A sum of squares for the Ising model in a tilted field on an open chain of three sites

Each site has a spin ½ with Pauli matrices X, Y, Z, and a string is a product of these. Enclose the lowest eigenvalue E₀ of
  (a) H = −3Z₁Z₂ − 3Z₂Z₃ − X₁ − 2X₂ − X₃ − Z₁ − Z₂ − Z₃
  (b) H = 4Z₁Z₂ + 4Z₂Z₃ − 2X₁ − 2X₂ − 2X₃ − Z₁ − Z₂ − Z₃
  (c) H = 2Z₁Z₂ + 2Z₂Z₃ − 2X₁ − 2X₂ − 2X₃ − Z₁ − Z₂ − Z₃

Bounds are rounded outwards (lower ones down, upper ones up). Unless stated otherwise, percentages come from the rounded numbers as printed.

(a) Giving each term its own lowest eigenvalue, E₀ ≥ −13. The aim is to write the energy as a constant plus squares A†A, whose means cannot be negative. H is unchanged by the site permutation (1 3). Average the ground state over the group that this generates, and write ≃ between operators that then have equal means. Then H ≃ −6Z₁Z₂ − 2X₁ − 2X₂ − 2Z₁ − Z₂. In A†A, two strings with real coefficients leave a cross term only if they commute, and a relative factor i reverses that. Take
  A₁ = 3 − 8X₃ − iY₁ − 8iY₃ + iY₁Z₂
    A₁†A₁ = 139 − 48X₃ − 128Z₃ + 16Y₁Y₃ − 2Z₂ − 16Y₁Z₂Y₃ ≃ 139 − 48X₁ − 128Z₁ + 16Y₁Y₃ − 2Z₂ − 16Y₁Z₂Y₃
  A₂ = 10 − 9Z₂Z₃ − 3X₂ − Z₂ + 2iY₁ − 2iY₁Z₂ + 2iZ₂Y₃
    A₂†A₂ = 203 − 180Z₂Z₃ − 60X₂ − 28Z₂ + 18Z₃ − 36X₃ + 12Y₁Y₂ − 12Y₂Y₃ + 8Y₁Z₂Y₃ − 8Y₁Y₃ ≃ 203 − 180Z₁Z₂ − 60X₂ − 28Z₂ + 18Z₁ − 36X₁ + 8Y₁Z₂Y₃ − 8Y₁Y₃
Let W = A₁†A₁ + 2A₂†A₂, and compare it with the energy term by term:
operator | coefficient in W | in 60H
Z₁Z₂ | 2·(−180) = −360 | −360
X₁ | −48 + 2·(−36) = −120 | −120
X₂ | 2·(−60) = −120 | −120
Z₁ | −128 + 2·18 = −92 | −120
Z₂ | −2 + 2·(−28) = −58 | −60
Y₁Y₃ | 16 + 2·(−8) = 0 | 0
Y₁Z₂Y₃ | −16 + 2·8 = 0 | 0
1 | 139 + 2·203 = 545 | 0
So 60H ≃ W − 545 − 28Z₁ − 2Z₂. As ⟨W⟩ ≥ 0 and no string's mean exceeds 1 in size, E₀ ≥ (−545 − 28 − 2)/60 = −115/12 ≥ −9.5834.

For an upper bound, take these blocks side by side (unnormalized, with Z = 1 on ↑):
  7|↑⟩ + |↓⟩ on site 1, with ⟨X₁⟩ = 7/25, ⟨Z₁⟩ = 24/25
  7|↑⟩ + |↓⟩ on site 2, with ⟨X₂⟩ = 7/25, ⟨Z₂⟩ = 24/25
  7|↑⟩ + |↓⟩ on site 3, with ⟨X₃⟩ = 7/25, ⟨Z₃⟩ = 24/25
A term's mean is the product of its parts' means in the blocks. This gives ⟨H⟩ = −3·(24/25)·(24/25) − 3·(24/25)·(24/25) − 7/25 − 2·(7/25) − 7/25 − 24/25 − 24/25 − 24/25 = −9.5296.

Hence −9.5834 ≤ E₀ ≤ −9.5296, a gap of 0.56% of the trial energy's depth below the spectrum's mean (at 0). Numerically (uncertified) E₀ ≈ −9.5427, so the lower bound has 76% of the slack. Of the unrounded lower bound's slack in the ground state, in shares rounded to add up, the squares in turn hold 46%, 10%, and the leftover terms 44%.

(b) Term by term, E₀ ≥ −17. Average as before. Then H ≃ 8Z₁Z₂ − 4X₁ − 2X₂ − 2Z₁ − Z₂. Take
  A₁ = 4 + 3Z₁Z₂ − 4X₂ + 3iY₂Z₃
    A₁†A₁ = 50 + 24Z₁Z₂ − 32X₂ + 18Z₁X₂Z₃ + 24Z₂Z₃ ≃ 50 + 48Z₁Z₂ − 32X₂ + 18Z₁X₂Z₃
  A₂ = 8 + 5Z₁Z₂ − 4X₁ − 2Z₁ − 2iY₂Z₃
    A₂†A₂ = 113 + 80Z₁Z₂ − 64X₁ − 32Z₁ − 20Z₂ − 20Z₁X₂Z₃
Let W = A₁†A₁ + A₂†A₂:
operator | in W | in 16H
Z₁Z₂ | 48 + 80 = 128 | 128
X₁ | −64 | −64
X₂ | −32 | −32
Z₁ | −32 | −32
Z₂ | −20 | −16
Z₁X₂Z₃ | 18 − 20 = −2 | 0
1 | 50 + 113 = 163 | 0
So 16H ≃ W − 163 + 4Z₂ + 2Z₁X₂Z₃. Thus E₀ ≥ (−163 − 4 − 2)/16 = −169/16 = −10.5625.

For an upper bound, take the state:
  |↑↑↑⟩ + |↑↑↓⟩ + 6|↑↓↑⟩ + |↑↓↓⟩ + |↓↑↑⟩ + |↓↑↓⟩ + |↓↓↑⟩ on sites 1, 2 and 3, with ⟨X₁⟩ = ⟨X₂⟩ = ⟨X₃⟩ = 8/21, ⟨Z₁⟩ = ⟨Z₃⟩ = 6/7, ⟨Z₂⟩ = −17/21, ⟨Z₁Z₂⟩ = ⟨Z₂Z₃⟩ = −6/7
This gives ⟨H⟩ = 4·(−6/7) + 4·(−6/7) − 2·(8/21) − 2·(8/21) − 2·(8/21) − 6/7 + 17/21 − 6/7 = −211/21 ≤ −10.0476.

Hence −10.5625 ≤ E₀ ≤ −10.0476, a gap of 5.1% of the trial energy's depth below the spectrum's mean (at 0). Numerically E₀ ≈ −10.1753, so the lower bound has 75% of the slack. The squares hold 12%, 39%, and the leftover terms 49%.

(c) Term by term, E₀ ≥ −13. Average as before. Then H ≃ 4Z₁Z₂ − 4X₁ − 2X₂ − 2Z₁ − Z₂. Take
  A₁ = 4 − 6X₂ + 3iZ₁Y₂ + 2iZ₂Y₃
    A₁†A₁ = 65 − 48X₂ + 36Z₁Z₂ − 24Y₂Y₃ ≃ 65 − 48X₂ + 36Z₁Z₂ − 24Y₁Y₂
  A₂ = 6 + 3Z₁Z₂ − 4X₁ − 2Z₁ − iZ₁Y₂
    A₂†A₂ = 66 + 36Z₁Z₂ − 48X₁ − 24Z₁ − 12Z₂ − 6X₂ + 8Y₁Y₂
Let W = A₁†A₁ + 3A₂†A₂:
operator | in W | in 36H
Z₁Z₂ | 36 + 3·36 = 144 | 144
X₁ | 3·(−48) = −144 | −144
X₂ | −48 + 3·(−6) = −66 | −72
Z₁ | 3·(−24) = −72 | −72
Z₂ | 3·(−12) = −36 | −36
Y₁Y₂ | −24 + 3·8 = 0 | 0
1 | 65 + 3·66 = 263 | 0
So 36H ≃ W − 263 − 6X₂. Thus E₀ ≥ (−263 − 6)/36 = −269/36 ≥ −7.4723.

For an upper bound, take the state:
  2|↑↑↑⟩ + 2|↑↑↓⟩ + 5|↑↓↑⟩ + 2|↑↓↓⟩ + 2|↓↑↑⟩ + 2|↓↑↓⟩ + 2|↓↓↑⟩ + |↓↓↓⟩ on sites 1, 2 and 3, with ⟨X₁⟩ = ⟨X₂⟩ = ⟨X₃⟩ = 4/5, ⟨Z₁⟩ = ⟨Z₃⟩ = 12/25, ⟨Z₂⟩ = −9/25, ⟨Z₁Z₂⟩ = ⟨Z₂Z₃⟩ = −12/25
This gives ⟨H⟩ = 2·(−12/25) + 2·(−12/25) − 2·(4/5) − 2·(4/5) − 2·(4/5) − 12/25 + 9/25 − 12/25 = −7.32.

Hence −7.4723 ≤ E₀ ≤ −7.32, a gap of 2.1% of the trial energy's depth below the spectrum's mean (at 0). Numerically E₀ ≈ −7.3416, so the lower bound has 86% of the slack. The squares hold 21%, 53%, and the leftover terms 26%.